Zero-point isotope shift between ¹²¹Sb¹H⁺ and ¹²¹Sb²H⁺

The ²Π state of ¹²¹Sb¹H⁺, not rotating and with electron spin ignored, is modelled in cm⁻¹ on the whole line by

H = −37.949 d²/dx² + V, V = 26100y² + 1300y³ + 800y⁴ − 600y⁵, y = 1 − e⁻ˣ < 1.

Here x = 1.5(r − 1.715) for a bond length r in Å, and the reduced mass 0.99949 u gives the kinetic coefficient K = 37.949. V was fitted to CCSD(T)/def2-TZVPP energies from 1.37 to 2.43 Å (rms error 7 cm⁻¹ about its unrounded minimum) and made to keep a single well outside that range; the rounded numbers define H.

For ¹²¹Sb²H⁺ (reduced mass 1.9811 u) V is the same and K = 19.146. With E(K) the lowest eigenvalue, bound Δ = E(37.949) − E(19.146), and the rms spread of r in ¹²¹Sb¹H⁺. All claims are about this model, not about experiment.

Bounds, including derived ones and any figure marked "at least", are rounded outwards (lower ones down, upper ones up). Percentages of Δ come from the printed bounds, and ⟨V⟩ is the printed upper bound less the kinetic energy.

Sturm's theorem gives V ≥ 25805(y + 0.0008)² − 1.18, a Morse curve, so at each K used below

E(K) ≥ 1.0008√(25805K) − K/4 − 1.18.

This is 979.70 for ¹²¹Sb¹H⁺ and 697.49 for ¹²¹Sb²H⁺. The state exp(−px − be⁻ˣ) has kinetic energy Kp/2. For ¹²¹Sb¹H⁺, p = 25.83 and b = 26.3 give 490.1113 and ⟨V⟩ ≈ 496.9327, so E ≤ 987.0440, with energy variance 60.39. For ¹²¹Sb²H⁺, p = 36.53 and b = 37 give 349.7017 and ⟨V⟩ ≈ 353.0720, so E ≤ 702.7737, with energy variance 23.38. From V ≥ 25900(y + 0.002)² − 8, the next levels are at least 2886 and 2065. Temple's inequality subtracts 60.39/1899.0 and 23.38/1362.2, leaving the lower bounds 987.0121 and 702.7564.

Subtracting gives 276 ≤ Δ ≤ 290 with the Morse bound. But H is linear in K, so E(K) is concave, and the slope Δ/18.803 lies between those of chords reaching a distance h further out on either side, to fictitious masses. Errors in E are then multiplied by 18.803/h, while curvature costs more as h grows. With h = 3, the Morse formula gives E(40.949) ≥ 1017.35 and E(16.146) ≥ 640.78, so

(1017.35 − 987.044)/3 ≤ Δ/18.803 ≤ (702.7737 − 640.78)/3, or 189 ≤ Δ ≤ 389.

The table repeats this with three grades of bound on E, each also calculated at the fictitious masses. The last multiplies the trial state by a sextic in y (5 ms per mass), which gives [987.033705, 987.033708] and [702.767977, 702.767979] for the two real ones.

Δ from | Morse | Temple | Temple, 7 functions
subtraction | [276, 290] | [284.238, 284.288] | [284.265726, 284.265731]
h = 10 | [212, 414] | [228, 407] | [228, 407]
h = 3 | [189, 389] | [237, 358] | [237, 358]
h = 0.8 | [66, 469] | [240, 348] | [241, 347]
h = 0.2 | [−450, 839] | [239, 346] | [242, 344]
h = 0.04 | [−3213, 2827] | [229, 351] | [242, 344]

With the Morse bound, subtraction (4.9% of Δ) beats the best chords (70%, at h = 3). With Temple's, subtraction (0.018% of Δ) beats the best chords (38%, at h = 0.2). With 7 functions, subtraction (1.8×10⁻⁶% of Δ) beats the best chords (36%, at h = 0.2). The table's best ends give 284.265726 ≤ Δ ≤ 284.265731 cm⁻¹. The harmonic rule √26100·(√37.949 − √19.146) = 288.321 is too high by at least 4.0; less the Morse term 18.803/4 it is 283.620, too low by at least 0.64.

The slope dE/dK is ⟨−d²/dx²⟩. Chords to K = 37.949 ± 0.04, with 11 functions, put it between 12.8936 and 12.9006, so Heisenberg's inequality gives Var x ≥ 1/(4·12.9006). In the other direction, the sum rule Σₙ(Eₙ − E₀)|x₀ₙ|² = 37.949 gives Var x ≤ 37.949/(E₁ − E₀). From V ≥ 26000(y + 0.003)² − 17, E₂ ≥ 4727, and Lehmann's method with 10 functions proves E₁ − E₀ ≥ 1922.99. Dividing by the scale 1.5 Å⁻¹, the rms spread of r in ¹²¹Sb¹H⁺ lies in [9.280, 9.366] pm. A grid solution has 9.323 pm, with 1.8% of the sum rule beyond n = 1 (both uncertified). The harmonic value 9.2052 pm is too low by at least 0.074 pm.

Gaps and ratios use the printed bounds unless stated. Intermediate decimals and uncertified values are each rounded from full precision.